A spin glass with local fields on the triangular lattice, repeating every 9 sites

The infinite triangular lattice consists of the integer points (x, y), with metric R² = x² + xy + y². Spins σ = ±1 have H = −Σ J σσ′ − Σ η σ, with bonds on the pairs at R² = 1. The couplings have periods (3,0) and (0,3). Counting x from 0 along each row, the rows y = 0 to 2 of a cell are abc, def, ghi. Two letters name a bond, which may cross into the next cell. Unless listed, J = 1 and η = 0.

Sample 1: J = −1 on be, bi, de; η = −1 on g; η = 1 on e; η = −2 on i.
Sample 2: J = −1 on ah, cf, df, dg, gh; η = −1 on b, g; η = 2 on h.
Sample 3: J = −1 on ad, be, ef, fh; η = −2 on i; η = 2 on h.
Sample 4: J = −1 on ac, ad, ah, bd, bh, ci, df; η = −1 on c, d, f; η = 1 on g; η = −2 on a.

Bound each sample's ground-state energy per cell, E₀, over all configurations of the infinite lattice.

Per cell, E = −S + 2W, where S is the sum of the strengths |J| and |η|, and W is that sum over the broken (positive) terms. A loop with a negative product of J, or a path [a…b] with a negative product of J and its two end fields, must break one of these terms. If such loops and paths are weighted so that those through each term add to at most its strength, their total weight is at most W. Those tried here repeat no letter, paths have at most 6 terms, and loops must close in the infinite lattice.

Sample 1 has S = 31. Its shortest candidates have 3 terms ([eg], bce, bci, bhi, deg), and the best weights give W ≥ 3. Breaking be, bi, eg in every cell would pay for these, but gives bced no break. Allowing up to 4 terms (20 candidates) gives 4.
The certificate puts weight 1 on bhi, bce, deg, [ehg]. So E₀ ≥ −31 + 2·4 = −23.
Setting σ = −1 on the whole cell breaks be, bi, de, e (a single letter is a field), so W = 4 and E₀ = −23. The shortest loops and paths proved 75% of W. A ground state can break terms with spare strength only at zero density, and here these are ab, ac, ad, af, ag, ah, bd, cf, cg, ci, df, di, ef, fh, fi, gi, i.

Sample 2 has S = 31. Its shortest candidates have 3 terms ([bh], abh, acf, adf, cef, deg, dfi, dgi, egh), and the best weights give W ≥ 5. Breaking bh, cf, df, eg, gi in every cell would pay for these, but gives abih no break. Allowing up to 4, 5 terms (27, 80 candidates) gives 13/2, 7.
The certificate puts weight 1 on adf, cef, dgi, egh, [bh], abifh, [gcih]. So E₀ ≥ −31 + 2·7 = −17.
Setting σ = +1 on the whole cell breaks ah, cf, df, dg, gh, b, g, so W = 7 and E₀ = −17. The shortest loops and paths proved 71% of W. Strength is spare on ac, ag, bc, bd, be, de.

Sample 3 has S = 31. Its shortest candidates have 3 terms ([hi], abd, adf, bce, bde, cef, fhi), and the best weights give W ≥ 4. Breaking af, bd, ce, hi in every cell would pay for these, but gives acfd no break. Allowing up to 4 terms (19 candidates) gives 6.
The certificate puts weight 1 on adf, bde, cef, fhi, [hbi], [hgi]. So E₀ ≥ −31 + 2·6 = −19.
Setting σ = +1 on the whole cell breaks ad, be, ef, fh, i, so W = 6 and E₀ = −19. The shortest loops and paths proved 67% of W. Strength is spare on ab, ac, ag, ah, bc, cg, ci, dg, di, eg, eh.

Sample 4 has S = 33. Its shortest candidates have 3 terms ([ac], [ad], [ag], [cg], [df], [dg], acf, acg, agh, bci, bde, bhi, cgi, dfi), and the best weights give W ≥ 7. Breaking ac, ag, bd, bi, cg, di, d in every cell would pay for these, but gives abed no break. Allowing up to 4 terms (46 candidates) gives 8.
The certificate puts weight 1 on agh, acf, bhi, bde, cgi, dfi, [ad], [ceg]. So E₀ ≥ −33 + 2·8 = −17.
Setting σ = −1 on the whole cell breaks ac, ad, ah, bd, bh, ci, df, g, so W = 8 and E₀ = −17. The shortest loops and paths proved 88% of W. Strength is spare on ab, bc, dg, ef, eh, fh, a, f.

All this took 0.09 s.